Bounds on ground-state correlations in the infinite-U Hubbard model on the chain at n = 3/5

Spin-½ electrons move on an infinite one-dimensional lattice, and the operators c are projected so that no site is doubly occupied. The bonds are j–(j+1). Each site has two bonds.

  H = −Σ_bonds t T_ij,

with T_ij = Σ_σ (c†_iσ c_jσ + h.c.) and n_i = n_i↑ + n_i↓. Here t = 1. There are n = 3/5 electrons per site, and e is the ground-state energy per site. What can be proved about ⟨S_0·S_1⟩ and ⟨T_01⟩, with S_i the spin at i, and about other local means, in any ground state averaged over the translations and point symmetries of H?

Bounds and proved ranges are rounded outwards (lower ends down, upper ends up), and a tiny safety margin can shift even round values. Percentages and ratios come from the printed numbers.

Averaging also over spin rotations changes none of the means bounded here. The state's expectation values (moments) have the given density, and obey four more kinds of constraint. Minimizing and maximizing a mean over all symmetric moments that do so is a semidefinite program, whose dual certifies the range.

Positivity: ⟨O†O⟩ ≥ 0 for every O on one bond, and for all linear combinations of the following. Operators are taken from windows: those of radius 0 to 9, counted in bonds, around the sites 0 1 2 3 4 5 hold 6, 8, 10, 12, …, 22 and 24 sites. The largest supplies c_i. That of radius 6 supplies S_i; n_i; c†_i c_j; c_i c_j; ñ_i c_j; S_i c_j; S_i S_j. Here a pair i, j is a bond; ñ_i = n_i − 2/3. Adjoints and all spin components are included. Positivity is also imposed for all O on the sites 0 1 2 3 4. These involve 750 moments and give e ≥ −0.61031.

Energy: a ground state lies below every trial state. Uncorrelated sites, filled at random, have energy 0. A Fermi sea with one fixed spin direction on each site (a net spin of 0.30 per site) gives e ≤ −0.60546. Matrix-product states of bond dimension 16, 40 and 100 give e ≤ −0.60538, −0.60545 and −0.60546, the last with Sᶻ = 3/10 per cell. So the moments' energy is held below −0.60546.

Stationarity: ⟨[H, O]⟩ = 0 for every number-conserving O. A search among O of low degree gave four independent equations with no new moments, raising the bound to −0.61020.

Stability: the state is a ground state of H − μN for some chemical potential μ, so ⟨O†[H − μN, O]⟩ ≥ 0. This is imposed for linear combinations of one-site operators from the window of radius 6. Since μ is unknown, they have to conserve N. For Hermitian O it is the sum rule ⟨[O, [H, O]]⟩ ≥ 0:
  O = n_0 gives 2⟨T_01⟩ ≥ 0.

The table has the proved ranges as constraints are added, and then as some are weakened again.
constraints | ⟨S_0·S_1⟩ | ⟨T_01⟩ | seconds
single bonds and energy | −0.223 to 0.075 | 0.6054 to 0.8001 | <0.1
positivity and energy | −0.147 to 0.071 | 0.6054 to 0.6104 | 6
+ stationarity | −0.139 to 0.069 | 0.6054 to 0.6102 | 6
+ stability | −0.139 to 0.069 | 0.6054 to 0.6102 | 7
no energy ceiling | −0.270 to 0.151 | −0.0001 to 0.6102 | 5
no energy ceiling and no stability | −0.270 to 0.151 | −0.6102 to 0.6102 | 6
For ⟨S_0·S_1⟩, stationarity narrows the range by 4.6%. With no ceiling it is 2.0 times as wide. For ⟨T_01⟩, stationarity narrows the range by 4.0%. With no ceiling it is 127 times as wide, and there stability cuts 50% of the range.

With all constraints, the proved ranges are these, beside uncertified values.
mean | bonds apart | proved range | best trial state | mean field
⟨T_01⟩ | 1 | 0.6054 to 0.6102 | 0.6055 | 0.6055
⟨T_02⟩ | 2 | −0.215 to 0.291 | −0.187 | −0.187
⟨T_03⟩ | 3 | −0.294 to 0.165 | −0.125 | −0.125
⟨T_04⟩ | 4 | −0.326 to 0.303 | 0.151 | 0.151
⟨S_0·S_1⟩ | 1 | −0.139 to 0.069 | 0.067 | 0.067
⟨S_0·S_2⟩ | 2 | −0.140 to 0.090 | 0.088 | 0.088
⟨S_0·S_3⟩ | 3 | −0.237 to 0.092 | 0.089 | 0.089
⟨S_0·S_4⟩ | 4 | −0.270 to 0.098 | 0.089 | 0.089
⟨n_0 n_1⟩ | 1 | 0.260 to 0.275 | 0.268 | 0.268
⟨n_0 n_2⟩ | 2 | 0.344 to 0.362 | 0.351 | 0.351
⟨n_0 n_3⟩ | 3 | 0.342 to 0.368 | 0.356 | 0.356
⟨n_0 n_4⟩ | 4 | 0.317 to 0.392 | 0.354 | 0.354

The sign of the spin correlation is left open for ⟨S_0·S_1⟩, ⟨S_0·S_2⟩, ⟨S_0·S_3⟩ and ⟨S_0·S_4⟩. The ranges exclude none of the mean-field values. The energy itself is known to 0.78% of the 0.60546 gained over the uncorrelated sites: −0.61020 ≤ e ≤ −0.60546.